Onsager's lower bound for Sg⁷⁺

The seaborgium ion Sg⁷⁺ has 99 electrons and a fixed nucleus, with H = Σᵢ(−½∇ᵢ² − 106/rᵢ) + W (continuum, nonrelativistic, atomic units), where W sums 1/rᵢⱼ over 4851 pairs. Bound its lowest energy E by replacing W with a one-electron potential.

Bounds are rounded outwards (lower ones down, upper ones up). Gaps and percentages come from the printed numbers.

The Hartree–Fock determinant [Xe] 4f¹⁴ 5d¹⁰ 5f¹⁴ 6s² 6p⁵ ²P° gives E ≤ −35913. Its repulsion, 13069, is a spherical Hartree energy of 13611 less X = 542 for exchange and self-interaction. Dropping W leaves hydrogenic shells with 2, 8, 18, 32 and 39 electrons, so E ≥ −106²(2/2 + 8/8 + 18/18 + 32/32 + 39/50) ≥ −53709.

Smear each electron into a unit cloud ∝ exp(−|x − xᵢ|²/s²). By Newton's theorem two clouds repel by at most 1/rᵢⱼ, and the 99 clouds minus any screening charge σ have positive Coulomb energy, a square that we drop. If σ is a sum of Gaussians with charges q and radii a,

W ≥ Σᵢu(rᵢ) − D,  u(r) = Σq erf(r/√(a² + s²))/r − 1/(√(2π)s),  D = ΣΣqq′/√(π(a² + a′²)).

The electrons are now independent, so E is at least the sum of the 99 lowest levels of −½∇² − 106/r + u, less D. One Gaussian, with q = 76.7, a = 0.2 and s = 0.051, makes u = 76.7 erf(r/√0.042601)/r − 1/(0.051√(2π)) and D = 76.7²/(0.2√(2π)) ≤ 11734.67. Sturm counts bound the levels from below, per electron: 1s² −5207.39, 2s² −1004.87, 2p⁶ −1001.55, 3s² −266.66, 3p⁶ −260.50, 3d¹⁰ −247.48, 4s² −81.35, 4p⁶ −75.82, 4d¹⁰ −63.89, 4f¹⁴ −43.40, 5s² −43.17, 5p⁶ −40.89, 5d¹⁰ −36.39, 5f¹⁴ −29.76, 6s² −28.99, 6p⁵ −27.87, so E ≥ −26178.61 − 11734.67 ≥ −37914.

Mean radii run from 0.014 to 1.4, so let each electron take, at each r, the allowed s that makes u largest. Each row refits the parameters (the first four rows start from the later ones), and its gap is measured from −35913.

Gaussians in σ | total charge | allowed widths | E ≥ | gap | gap/X | seconds
1 | 76.7 | 0.051 | −37914 | 2001 | 3.69 | 1
5 | 98.8 | 0.04 | −37089 | 1176 | 2.17 | 0.9
5 | 98.8 | 0.023, 0.085 | −36666 | 753 | 1.39 | 1
6 | 99 | 0.018, 0.048, 0.15 | −36554 | 641 | 1.18 | 1
1 | 73.4 | all | −37559 | 1646 | 3.04 | 0.6
2 | 90 | all | −36609 | 696 | 1.28 | 0.8
3 | 96.8 | all | −36464 | 551 | 1.02 | 2
4 | 97.6 | all | −36445 | 532 | 0.982 | 3
5 | 98 | all | −36442 | 529 | 0.976 | 3
6 | 99 | all | −36441 | 528 | 0.974 | 3

Of the first row's gap, more Gaussians alone remove 41%, free widths alone 18%, and both 74%.

With the single width 0.04, (q, a) = (4.4, 0.045), (13.8, 0.081), (33.7, 0.2), (31.3, 0.53), (15.6, 1) gives D ≤ 12887.33 and, per electron, the lower bounds 1s² −5106.86, 2s² −936.55, 2p⁶ −924.67, 3s² −252.11, 3p⁶ −241.65, 3d¹⁰ −217.99, 4s² −76.42, 4p⁶ −70.77, 4d¹⁰ −58.96, 4f¹⁴ −41.23, 5s² −26.89, 5p⁶ −24.43, 5d¹⁰ −19.70, 6s² −14.52, 5f¹⁴ −13.78, 6p⁵ −13.76, so E ≥ −24201.26 − 12887.33 ≥ −37089.

The last row's (q, a) = (1.5, 0.013), (4.5, 0.034), (13.1, 0.081), (31.9, 0.2), (33.4, 0.51), (14.6, 1) gives D ≤ 13541.95 (the unrounded sum of self-energies near 69.0, 238, 845, 2030, 873, 85.0 and cross terms near 209, 270, 269, 111, 24.7, 757, 798, 332, 74.1, 2185, 956, 215, 2195, 515, 490). At a few radii, with one term for each Gaussian and the smeared electron's self-energy last, adding the terms as rounded:

r | best s | u(r) | screened charge 106 − ru
0.01 | 0.010 | 92 + 140 + 180 + 180 + 74 + 16 − 40 = 642 | 99.6
0.03 | 0.016 | 48 + 111 + 171 + 178 + 74 + 16 − 25 = 573 | 88.8
0.1 | 0.034 | 15.0 + 44.9 + 116.9 + 164.0 + 72.8 + 16.4 − 11.7 = 418.3 | 64.2
0.3 | 0.081 | 5.0 + 15.0 + 43.7 + 101.1 + 65.5 + 15.9 − 4.9 = 241.3 | 33.6
1 | 0.29 | 1.50 + 4.50 + 13.10 + 31.90 + 32.87 + 12.05 − 1.38 = 94.54 | 11.5
3 | 1.2 | 0.50 + 1.50 + 4.36 + 10.63 + 11.12 + 4.83 − 0.33 = 32.61 | 8.2

Its lowest levels, beside those of the bare nucleus:

subshell | electrons | −106²/2n² | level ≥ | running sum
1s | 2 | −5618 | −4991.49 | −9982.98
2s | 2 | −1405 | −899.79 | −11782.56
2p | 6 | −1405 | −876.89 | −17043.90
3s | 2 | −624 | −242.26 | −17528.42
3p | 6 | −624 | −230.24 | −18909.86
3d | 10 | −624 | −207.22 | −20982.06
4s | 2 | −351 | −69.29 | −21120.64
4p | 6 | −351 | −63.36 | −21500.80
4d | 10 | −351 | −52.03 | −22021.10
4f | 14 | −351 | −36.05 | −22525.80
5s | 2 | −225 | −19.01 | −22563.82
5p | 6 | −225 | −16.45 | −22662.52
5d | 10 | −225 | −11.78 | −22780.32
5f | 14 | −225 | −5.88 | −22862.64
6s | 2 | −156 | −5.79 | −22874.22
6p | 5 | −156 | −4.93 | −22898.87

So E ≥ −22898.87 − 13541.95 ≥ −36441, and the gap of 528 is 1.5% of the upper bound's size and 4.0% of the repulsion. Deleting each Gaussian in turn, without refitting, costs 67, 308, 1297, 3146, 1163 and 95.

Evaluating each step in the determinant splits the gap (uncertified):

source | first row | last row
smearing | 772 | 228
square: clouds about their spherical mean | 441 | 294
square: that mean minus σ | 672 | 2
the rest: orbital relaxation, mesh and rounding | 116 | 4

The hole energy, u minus the potential of σ, stands in for exchange. Per electron:

orbital | ⟨r⟩ | s there | exchange | hole energy | ratio
1s | 0.014 | 0.011 | −37.5 | −57.5 | 1.5
2s | 0.059 | 0.024 | −15.9 | −27.5 | 1.7
2p | 0.050 | 0.021 | −15.8 | −30.5 | 1.9
3s | 0.15 | 0.046 | −8.39 | −15.1 | 1.8
3p | 0.14 | 0.044 | −8.26 | −15.9 | 1.9
3d | 0.12 | 0.039 | −8.14 | −16.9 | 2.1
4s | 0.30 | 0.081 | −4.60 | −8.42 | 1.8
4p | 0.30 | 0.081 | −4.45 | −8.59 | 1.9
4d | 0.29 | 0.079 | −4.20 | −8.71 | 2.1
4f | 0.27 | 0.074 | −3.84 | −8.79 | 2.3
5s | 0.60 | 0.16 | −2.35 | −4.38 | 1.9
5p | 0.62 | 0.17 | −2.20 | −4.28 | 1.9
5d | 0.67 | 0.18 | −1.90 | −4.00 | 2.1
5f | 0.80 | 0.22 | −1.36 | −3.31 | 2.4
6s | 1.3 | 0.41 | −0.784 | −1.79 | 2.3
6p | 1.4 | 0.45 | −0.660 | −1.64 | 2.5

Summed over the determinant's electrons, hole energies overshoot exchange by 40, 111, 147, 147, 65 and 6.9 in shells n = 1, 2, 3, 4, 5 and 6. The gap is 116 times the 6p orbital's binding energy, 4.55, far too coarse for ionization energies.